A one-dimensional mixture of two Bose gases and two Fermi gases with contact repulsion

Spinless particles fill an infinite line, with ħ = 1, total density 1 and pair potentials λc δ(x − x′). We bound the ground-state energy per particle, E, at λ = 0.02, 0.1, 0.5 and 2.

Species | Density | Mass | c with A | c with B | c with C | c with D
A (boson) | 0.2 | 1 | 2 | 2 | 1 | 1
B (boson) | 0.5 | 2 | 2 | 8 | 1 | 2
C (fermion) | 0.2 | 1.25 | 1 | 1 | – | 5
D (fermion) | 0.1 | 1 | 1 | 2 | 5 | –

Bounds on E and e(γ) are rounded outwards (lower ones down, upper ones up). Gaps come from the printed numbers.

A Lieb–Liniger gas of density n, inverse mass μ and coupling g has the energy density μn³e(γ)/2, with γ = g/(μn). Here e rises from γ at weak coupling to π²/3, and is enclosed from its integral equation, at the unrounded γ. The lowest state of any symmetry is bosonic, so this is a lower bound for any set of species that share μ and g. Split H into such pieces, where the μ's of those that hold a species add to at most its 1/mass, and the g's of those that hold a pair to at most its λc. The pieces' energies add to a lower bound. Like fermions never meet, so their coupling counts as ∞.

λ | Piece | n | μ | g | γ | e(γ) ≥ | Energy
0.02 | ABCD | 1 | 0.051 | 0.02 | 0.392 | 0.2978 | 0.007594
0.02 | AB | 0.7 | 0.09 | 0.02 | 0.317 | 0.2480 | 0.003828
0.02 | BD | 0.6 | 0.061 | 0.02 | 0.546 | 0.3941 | 0.002596
0.02 | CD | 0.3 | 0.044 | 0.08 | 6.06 | 1.926 | 0.001144
0.02 | B | 0.5 | 0.298 | 0.1 | 0.671 | 0.4665 | 0.008689
0.02 | C | 0.2 | 0.705 | ∞ | ∞ | 3.289 | 0.009275
0.02 | D | 0.1 | 0.844 | ∞ | ∞ | 3.289 | 0.001388
So E ≥ 0.03451.
0.1 | ABCD | 1 | 0.11 | 0.1 | 0.909 | 0.5938 | 0.03266
0.1 | AB | 0.7 | 0.087 | 0.1 | 1.64 | 0.9188 | 0.01371
0.1 | BD | 0.6 | 0.067 | 0.1 | 2.49 | 1.207 | 0.00873
0.1 | CD | 0.3 | 0.22 | 0.4 | 6.06 | 1.926 | 0.00572
0.1 | B | 0.5 | 0.236 | 0.5 | 4.24 | 1.631 | 0.02406
0.1 | C | 0.2 | 0.47 | ∞ | ∞ | 3.289 | 0.00618
0.1 | D | 0.1 | 0.603 | ∞ | ∞ | 3.289 | 0.00099
So E ≥ 0.0920.
0.5 | ABCD | 1 | 0.22 | 0.5 | 2.27 | 1.141 | 0.1255
0.5 | AB | 0.7 | 0.13 | 0.5 | 5.49 | 1.846 | 0.0412
0.5 | BD | 0.6 | 0.079 | 0.5 | 10.5 | 2.348 | 0.0200
0.5 | CD | 0.3 | 0.58 | 2 | 11.5 | 2.406 | 0.0188
0.5 | B | 0.5 | 0.071 | 2.5 | 70.4 | 3.110 | 0.0138
0.5 | D | 0.1 | 0.121 | ∞ | ∞ | 3.289 | 0.0002
So E ≥ 0.219.
2 | ABCD | 1 | 0.4 | 2 | 5.00 | 1.768 | 0.3536
2 | AB | 0.7 | 0.095 | 1.6 | 24.1 | 2.807 | 0.0457
2 | CD | 0.3 | 0.395 | 8 | 67.5 | 3.103 | 0.0165
2 | A | 0.2 | 0.505 | 0.4 | 3.96 | 1.576 | 0.0032
2 | B | 0.5 | 0.005 | 12.4 | 4960 | 3.287 | 0.0010
2 | C | 0.2 | 0.005 | ∞ | ∞ | 3.289 | 0.0001
2 | D | 0.1 | 0.205 | ∞ | ∞ | 3.289 | 0.0003
So E ≥ 0.420. Unused coupling: AB 0.4, BD 2.

From above, a group of species shares one Lieb–Liniger wavefunction, with μ averaged over its particles and g over its pairs. Groups that overlap are independent, and add the mean field λc n n′ for each two of their species. Separate domains divide the line; n is then the density inside one, and its energy is weighted by its share.

λ | Group | Domain (share) | n | μ | g | γ | e(γ) ≤ | Energy
0.02 | A | 1 (1) | 0.2 | 1 | 0.04 | 0.200 | 0.16463 | 0.000659
0.02 | B | 1 (1) | 0.5 | 0.5 | 0.16 | 0.640 | 0.44891 | 0.014028
0.02 | C | 1 (1) | 0.2 | 0.8 | ∞ | ∞ | 3.2899 | 0.010528
0.02 | D | 1 (1) | 0.1 | 1 | ∞ | ∞ | 3.2899 | 0.001645
Mean field adds 0.011200, so E ≤ 0.03806.
0.1 | A | 1 (1) | 0.2 | 1 | 0.2 | 1.00 | 0.63923 | 0.00256
0.1 | B | 1 (1) | 0.5 | 0.5 | 0.8 | 3.20 | 1.4034 | 0.04386
0.1 | C | 1 (1) | 0.2 | 0.8 | ∞ | ∞ | 3.2899 | 0.01053
0.1 | D | 1 (1) | 0.1 | 1 | ∞ | ∞ | 3.2899 | 0.00164
Mean field adds 0.05600, so E ≤ 0.1146.
0.5 | A | 1 (0.27) | 20/27 | 1 | 1 | 1.35 | 0.7996 | 0.0439
0.5 | D | 1 (0.27) | 10/27 | 1 | ∞ | ∞ | 3.290 | 0.0226
0.5 | B | 2 (0.73) | 50/73 | 0.5 | 4 | 11.7 | 2.418 | 0.1418
0.5 | C | 2 (0.73) | 20/73 | 0.8 | ∞ | ∞ | 3.290 | 0.0198
Mean field adds 0.1055, so E ≤ 0.334.
2 | A | 1 (0.3) | 2/3 | 1 | 4 | 6.00 | 1.919 | 0.0853
2 | D | 1 (0.3) | 1/3 | 1 | ∞ | ∞ | 3.290 | 0.0183
2 | B | 2 (0.7) | 5/7 | 0.5 | 16 | 44.8 | 3.016 | 0.1923
2 | C | 2 (0.7) | 2/7 | 0.8 | ∞ | ∞ | 3.290 | 0.0215
Mean field adds 0.4190, so E ≤ 0.737.

Method | λ = 0.02 | λ = 0.1 | λ = 0.5 | λ = 2
E ≥, pieces of one species (0.03 s per λ) | 0.02685 | 0.0585 | 0.100 | 0.119
E ≥, pieces of up to two species (0.1 s) | 0.03337 | 0.0852 | 0.177 | 0.258
E ≥, pieces of up to three species (0.2 s) | 0.03429 | 0.0909 | 0.211 | 0.376
E ≥, pieces of up to four species (0.2 s) | 0.03451 | 0.0920 | 0.219 | 0.420
E ≤, all independent | 0.03806 | 0.1146 | 0.381 | 1.240
E ≤, one group | 1.16791 | 1.1680 | 1.168 | 1.168
E ≤, all apart | 0.16004 | 0.3360 | 0.644 | 0.907
E ≤, best grouping | 0.03806 | 0.1146 | 0.334 | 0.737
best gap/upper bound | 9.3% | 20% | 34% | 43%